Consistent marginals for the spin-½ Heisenberg three-leg ladder

Each cell n ∈ ℤ has spins aₙ, bₙ and cₙ of length ½ (ħ = 1), and

H = Σₙ [aₙ·aₙ₊₁ + bₙ·bₙ₊₁ + cₙ·cₙ₊₁ + aₙ·bₙ + bₙ·cₙ].

Bound the ground-state energy per cell, e, by requiring a cluster's density matrix to look translation invariant.

Gaps and percentages come from the printed, rounded numbers, unless stated otherwise.

On the consecutive sites b₁, c₁, a₂, b₂, c₂, a₃, b₃ (written b₁…b₃), sharing each term equally among its copies gives

K = a₂·a₃ + (1/2) (b₁·b₂ + b₂·b₃ + a₂·b₂ + a₃·b₃ + b₁·c₁ + b₂·c₂) + c₁·c₂,

whose translates add up to H. The sectors of K begin at −2.27064 for total spin ½ (14 multiplets), −1.515 for 3/2 (14), −0.279 for 5/2 (6) and 1.25 for 7/2 (1). So e ≥ −2.2707 (bounds are verified and rounded outwards). Averaged over translations, the true state has the same reduced density matrix (marginal) on b₁…b₂ and b₂…b₃, and minimizing ⟨K⟩ under that condition raises the bound to −2.2203. To see what matters, each row below requires one more operator to have the same mean on all its copies in the cluster. Each was picked for its gain and simplicity, from up to 13 tried at that step.

operator | copies' means in the previous optimal density matrix | e ≥ | part of the full gain so far | lost if only this row is dropped (from unrounded values)
bₙ·aₙ₊₁ | 0.136, 0.178 | −2.2567 | 28% | 46%
cₙ·bₙ₊₁ | 0.196, 0.127 | −2.2261 | 88% | 46%
aₙ·bₙ | −0.201, −0.243 | −2.2236 | 93% | 7%
bₙ·cₙ | −0.251, −0.203 | −2.2203 | 100% | 7%

The multipliers of these conditions add terms that cancel between translates. Rounded, they give the certificate

K′ = a₂·a₃ + 0.5 b₁·b₂ + 0.5 b₂·b₃ + c₁·c₂ + 0.75 a₂·b₂ + 0.25 a₃·b₃ + 0.25 b₁·c₁ + 0.75 b₂·c₂ − 0.75 b₁·a₂ + 0.75 b₂·a₃ + 0.75 c₁·b₂ − 0.75 c₂·b₃.

The sectors of K′ begin at −2.2238 for total spin ½, −1.729 for 3/2, −1.094 for 5/2 and 1.25 for 7/2. So e ≥ −2.2238. The last row's −2.2203 uses the multipliers before rounding, in a separate certificate.

Matrix-product states of bond dimension χ give e ≤ −1.516 (χ = 2), −1.690 (χ = 4), −1.780 (χ = 8), −1.794 (χ = 16) and −1.800 (χ = 32). The best product state found has −1.250, so the correlation energy is about 0.550. The table's three lower bounds impose no condition, equal means for the terms of H, and equal marginals. The gap from the third to −1.800 is given relative to the correlation energy.

best cluster tried of each length | states | no condition | terms of H | marginals | gap | time
a₁…c₂ | 64 | −2.475 | −2.475 | −2.475 | 123% | 0.04 s
b₁…b₃ | 128 | −2.2707 | −2.258 | −2.2203 | 76% | 0.03 s
c₁…a₄ | 256 | −2.096 | −2.069 | −2.006 | 37% | 0.05 s
a₁…c₃ | 512 | −2.007 | −1.935 | −1.910 | 20% | 0.2 s
a₁…a₄ | 1024 | −2.022 | −1.930 | −1.892 | 17% | 0.5 s
a₁…b₄ | 2048 | −1.977 | −1.900 | −1.883 | 15% | 1 s
a₁…c₄ | 4096 | −1.988 | −1.886 | −1.883 | 15% | 10 s

Hence −1.883 ≤ e ≤ −1.800. The lower bound comes from the marginals on a₁…b₄, by a separate certificate that is not printed. On a₁…c₄, operators outside H close 3% of the gap left at −1.886.

uncertified mean | optimum on 7 spins | on 12 | trial state
aₙ·aₙ₊₁ | −0.663 | −0.417 | −0.375
bₙ·bₙ₊₁ | −0.457 | −0.354 | −0.317
cₙ·cₙ₊₁ | −0.663 | −0.417 | −0.375
aₙ·bₙ | −0.219 | −0.348 | −0.367
bₙ·cₙ | −0.219 | −0.348 | −0.367
bₙ·aₙ₊₁ | 0.176 | 0.209 | 0.204
cₙ·bₙ₊₁ | 0.176 | 0.209 | 0.204

The optimum has entropy 1.00 bits on b₁…b₃ but 2.81 on b₁…b₂, a drop that no translation-invariant state can have. On a₁…c₄ the drop is 2.1 bits.